Casimir bounds for Fe₁₄ as a closed ladder of 7 rungs with crossed diagonals

All 14 sites are Fe³⁺ (s = 5/2). H = Σ J Sᵢ·Sⱼ over 35 bonds (model values, cm⁻¹):
J = 60 on 1–8, 2–9, 3–10, 4–11, 5–12, 6–13, 7–14
J = 20 on 1–9, 1–14, 2–8, 2–10, 3–9, 3–11, 4–10, 4–12, 5–11, 5–13, 6–12, 6–14, 7–8, 7–13
J = 10 on 1–2, 1–7, 2–3, 3–4, 4–5, 5–6, 6–7, 8–9, 8–14, 9–10, 10–11, 11–12, 12–13, 13–14
Bound E₀, the lowest of its 7.8×10¹⁰ energies, by splitting H into solvable pieces.

Bounds, including those in the coupled state's steps, are rounded outwards (lower ones down, upper ones up). Gaps, the slack and its shares come from the printed numbers.

If H is a sum of pieces, E₀ is at least the sum of their lowest eigenvalues. S(A) sums the spins on the sites A, so S(A)² = Σ s(s+1) + 2Σ Sᵢ·Sⱼ. Two such spins of sizes a and b, coupled to c (written a ⊗ b → c), have S(A)·S(B) = [c(c+1) − a(a+1) − b(b+1)]/2. Images are under the 28 symmetries generated by (2 7)(3 6)(4 5)(9 14)(10 13)(11 12), (1 2 3 4 5 6 7)(8 9 10 11 12 13 14) and (1 8)(2 9)(3 10)(4 11)(5 12)(6 13)(7 14).

Minimizing each bond, E₀ ≥ −14×10×(5/2)×(5/2 + 1) − 7×60×(5/2)×(5/2 + 1) − 14×20×(5/2)×(5/2 + 1) = −7350. That would need S₁·S(2,7,8,9,14) = −5×8.75 = −43.75, below its minimum −33.75.

A star is a site with some of its neighbours. A linear program shares the couplings among stars:
  5 S₁·S(2,8,9,14) ≥ −5×(5/2)×(10 + 1) = −137.5 [28 images]
  40 S₁·S₈ ≥ −40×(5/2)×(5/2 + 1) = −350; likewise S₂·S₉, S₃·S₁₀, S₄·S₁₁, S₅·S₁₂, S₆·S₁₃ and S₇·S₁₄
Pairs in several pieces get their full J: 2×5 = 10 on 1–2; 40 + 4×5 = 60 on 1–8; 4×5 = 20 on 1–9 (and pairs equivalent by symmetry). So E₀ ≥ −28×137.5 − 7×350 = −6300. No weights do better: ⟨Sᵢ·Sⱼ⟩ = −6.25 on 1–2, 1–9; −8.75 on 1–8 (and images) obeys all such inequalities at this energy. But it makes S(1,2,8,9)² = 35 + 2×(−4×6.25 − 2×8.75) = −50, below its minimum 0.

Adding triangles and tetrahedra:
  5 S(1,2,8,9)² ≥ 0 [7 images]
  5 S₁·S(8,9) ≥ −5×(5/2)×(5 + 1) = −75 [28 images]
  20 S₁·S₈ ≥ −20×(5/2)×(5/2 + 1) = −175; likewise S₂·S₉, S₃·S₁₀, S₄·S₁₁, S₅·S₁₂, S₆·S₁₃ and S₇·S₁₄
Pairs in several pieces get their full J: 20 + 2×10 + 4×5 = 60 on 1–8; 10 + 2×5 = 20 on 1–9 (and pairs equivalent by symmetry). Subtract the squares' s(s+1) terms, 140×8.75 = 1225. So E₀ ≥ −28×75 − 7×175 − 1225 = −4550. Bicliques such as S(1,8)·S(2,7,9,14) gain nothing.

Any state's mean energy bounds E₀ from above. A collinear state with 8…14 down frustrates 14 bonds and gives −7×375 − 14×125 + 14×62.5 = −3500. In a coupled state Sᵢ acts as gᵢS(A) (projection theorem), with g = 1 at first. Joining A to B adds the energy K times the product S(A)·S(B), where K = Σ J gᵢgⱼ over the bonds between them:
  Align S(1,2,3) to 15/2: g = 1/3, inner bonds 2×10×6.25 = 125.
  Align S(8,13,14) to 15/2: g = 1/3, inner bonds 2×10×6.25 = 125.
  S(1,2,3) with S₉, 15/2 ⊗ 5/2 → 5: product (30 − 63.75 − 8.75)/2 = −21.25, K = 2×20×(1/3) + 60×(1/3) = 100/3, energy −2125/3; g scales by (63.75 − 21.25)/30 = 17/12 and −5/12.
  S(1,2,3,9) with S₄, 5 ⊗ 5/2 → 15/2: product (63.75 − 30 − 8.75)/2 = 12.5, K = 10×(17/36) = 85/18, energy 2125/36; g scales by (30 + 12.5)/63.75 = 2/3 and 1/3.
  S(1,2,3,4,9) with S₁₀, 15/2 ⊗ 5/2 → 5: product (30 − 63.75 − 8.75)/2 = −21.25, K = 20×(17/54) + 60×(17/54) + 20×(1/3) + 10×(−5/18) = 785/27, energy < −617.82; g scales by (63.75 − 21.25)/30 = 17/12 and −5/12.
  S(1,2,3,4,9,10) with S₅, 5 ⊗ 5/2 → 15/2: product (63.75 − 30 − 8.75)/2 = 12.5, K = 10×(17/36) = 85/18, energy 2125/36; g scales by (30 + 12.5)/63.75 = 2/3 and 1/3.
  S(1…5,9,10) with S₁₁, 15/2 ⊗ 5/2 → 5: product (30 − 63.75 − 8.75)/2 = −21.25, K = 20×(289/972) + 60×(17/54) + 20×(1/3) + 10×(−5/18) = 6980/243, energy < −610.39; g scales by (63.75 − 21.25)/30 = 17/12 and −5/12.
  S(1…5,9,10,11) with S₆, 5 ⊗ 5/2 → 15/2: product (63.75 − 30 − 8.75)/2 = 12.5, K = 10×(17/36) = 85/18, energy 2125/36; g scales by (30 + 12.5)/63.75 = 2/3 and 1/3.
  S(1…6,9,10,11) with S₁₂, 15/2 ⊗ 5/2 → 5: product (30 − 63.75 − 8.75)/2 = −21.25, K = 20×(289/972) + 60×(17/54) + 20×(1/3) + 10×(−5/18) = 6980/243, energy < −610.39; g scales by (63.75 − 21.25)/30 = 17/12 and −5/12.
  S(1…6,9,10,11,12) with S(8,13,14), 5 ⊗ 15/2 → 5/2: product (8.75 − 30 − 63.75)/2 = −42.5, K > 26.2672, energy < −1116.35; g scales by (30 − 42.5)/8.75 = −10/7 and 17/7.
  S(1…6,8…14) with S₇, 5/2 ⊗ 5/2 → 0: product (0 − 8.75 − 8.75)/2 = −8.75, K = 10×(−417605/734832) + 10×(−85/126) + 2×20×(17/21) + 60×(17/21) > 68.523, energy < −599.57.
So E₀ ≤ 2×125 − 2125/3 + 3×2125/36 − 617.82 − 2×610.39 − 1116.35 − 599.57 < −3835.7, with S = 0.

method | certified E₀ | relative gap to −4194.3
35 bonds | ≥ −7350.0 | 75%
+ 364 stars | ≥ −6300.0 | 50%
+ 35 triangles and tetrahedra | ≥ −4550.0 | 8.5%
+ 84 bicliques | ≥ −4550.0 | 8.5%
+ mixtures of S(A)², S(B)², S(A)·S(B) on pairs, ≤ 6 connected sites, stars or bicliques (<0.1 s) | ≥ −4550.0 | 8.5%
SDP, ⟨O†O⟩ ≥ 0 for O linear in the spins (7 moments, <0.1 s) | ≥ −4900.1 | 17%
SDP, O quadratic (194 moments, 0.4 s) | ≥ −4212.4 | 0.43%
collinear | ≤ −3500.0 | 17%
coupled | ≤ −3835.7 | 8.5%
matrix-product state (80 multiplets kept, S = 0, 3 s) | ≤ −4194.3 | 0

Uncertified ⟨Sᵢ·Sⱼ⟩, averaged over images, in the matrix-product state (coupled state in brackets): 5.27 (5.87) on 1–2, −8.02 (−6.65) on 1–8, −5.59 (−6.66) on 1–9. The last split's slack, −4194.3 + 4550 = 355.7, divides among its pieces by how far their means in that state (from unrounded correlations) exceed their minima:
piece | mean | minimum | share with images
5 S₁·S(8,9) | −68.03 | −75 | 55%
20 S₁·S₈ | −160.3 | −175 | 29%
5 S(1,2,8,9)² | 8.2 | 0 | 16%